Certified correlations of the spin-½ Heisenberg isosceles triangular tube

Each cell n ∈ ℤ has spins aₙ, bₙ and cₙ of length ½ (ħ = 1), and

H = Σₙ [aₙ·aₙ₊₁ + bₙ·bₙ₊₁ + cₙ·cₙ₊₁ + 2 (aₙ·bₙ + bₙ·cₙ) − 1.5 aₙ·cₙ].

Bound the mean of O = bₙ·bₙ₊₁, averaged over n, in every ground state, and then other correlations.

Bounds, including those on probabilities, are rounded outwards (lower ones down, upper ones up). Widths and probabilities come from the printed bounds.

The spectrum of O runs from −0.75 to 0.25. A matrix-product state of bond dimension χ = 48 has energy at most U = −2.9936 per cell. A ground state of H is a trial state for H + tΣₙO, so if that operator's energy is at least L(t), then t⟨O⟩ ≥ L(t) − U.

For t = 2, that operator is the sum of the translates of

K = 0.4 a₁·a₂ + 0.6 a₂·a₃ + 3 b₁·b₂ + c₁·c₂ + 0.8 a₁·b₁ + 1.2 a₂·b₂ + 0.9 b₁·c₁ + 1.1 b₂·c₂ − 0.3 a₁·c₁ − 1.2 a₂·c₂.

The sectors of K begin at −4.2223 for total spin ½, −3.507 for 3/2, −2.318 for 5/2 and 1.875 for 7/2. So ⟨O⟩ ≥ (−4.223 + 2.9936)/2 ≥ −0.615.

For t = −2, take

K = 0.5 a₁·a₂ + 0.5 a₂·a₃ − b₁·b₂ + c₁·c₂ + 0.25 a₁·b₁ + 1.75 a₂·b₂ + 0.5 b₁·c₁ + 1.5 b₂·c₂ − 0.25 a₁·c₁ − 1.25 a₂·c₂.

The sectors of K begin at −2.9242 for total spin ½, −2.683 for 3/2, −1.588 for 5/2 and 0.875 for 7/2. So ⟨O⟩ ≤ (−2.925 + 2.9936)/(−2) ≤ −0.034.

Averaged over translations, any state's density matrix on the consecutive sites a₁, b₁, c₁, a₂, b₂, c₂, a₃, b₃, c₃, a₄, b₄ (written a₁…b₄) has equal marginals on its first and last eight spins. Minimizing the energy over all such matrices, at round values of t picked with hindsight from the optimization below, gives:

t | L(t) | ⟨O⟩
−2 | −2.801 | ≤ −0.096
−1 | −2.883 | ≤ −0.110
−0.5 | −2.959 | ≤ −0.069
0.5 | −3.176 | ≥ −0.365
1 | −3.314 | ≥ −0.321
2 | −3.635 | ≥ −0.321

With t optimized for each side, and shown rounded, the interval closes as follows. Each row rests on separate certificates, which are not printed. Widths are fractions of the operator's spectral range.

best cluster tried of each length, by L(0) | L(0) | best t (lower, upper) | ⟨O⟩ | width | time
a₁…c₂ | −3.431 | 4.3, −2.39 | −0.691 to 0.008 | 70% | 0.08 s
a₁…a₃ | −3.213 | 1.58, −1.932 | −0.580 to −0.050 | 53% | 0.1 s
c₁…a₄ | −3.145 | 1.1594, −1.83 | −0.498 to −0.068 | 43% | 0.2 s
a₁…c₃ | −3.070 | 1.53, −1.24 | −0.341 to −0.108 | 23% | 0.3 s
a₁…a₄ | −3.063 | 1.41, −1.1889 | −0.330 to −0.111 | 22% | 0.8 s
a₁…b₄ | −3.057 | 1.39, −1.16 | −0.316 to −0.112 | 20% | 3 s

Without any U, a₁…b₄ allows −0.501 to 0.25; with U = −2.12499 (χ = 1), −0.489 to 0.170; with U = −2.762 (χ = 2), −0.408 to 0.012; with U = −2.92 (χ = 4), −0.357 to −0.061; with U = −2.98 (χ = 8), −0.325 to −0.101.

The same method bounds other means. The last two columns, from the density matrix that gives L(0) and from the trial state, are uncertified.

operator | spectral range | proved on a₁…b₄ | width | at L(0) | trial state
aₙ·aₙ₊₁ | 1 | −0.402 to −0.220 | 18% | −0.321 | −0.293
bₙ·bₙ₊₁ | 1 | −0.316 to −0.112 | 20% | −0.218 | −0.203
aₙ·bₙ | 1 | −0.568 to −0.337 | 23% | −0.459 | −0.460
aₙ·cₙ | 1 | 0.199 to 0.25 | 5.1% | 0.241 | 0.241
cₙ·aₙ₊₁ | 1 | −0.346 to −0.149 | 20% | −0.248 | −0.227
bₙ·aₙ₊₁ | 1 | 0.139 to 0.237 | 9.8% | 0.199 | 0.185
cₙ·aₙ₊₂ | 1 | 0.080 to 0.230 | 15% | 0.182 | 0.136
bₙ·aₙ₊₂ | 1 | −0.281 to −0.046 | 24% | −0.166 | −0.118
aₙ·aₙ₊₂ | 1 | 0.083 to 0.242 | 16% | 0.191 | 0.140

These averages over n have consequences. The spins aₙ and bₙ are entangled for at least some n, as −0.337 < −0.25, the limit for separable states, and form a singlet with mean probability 58.7 to 81.8%.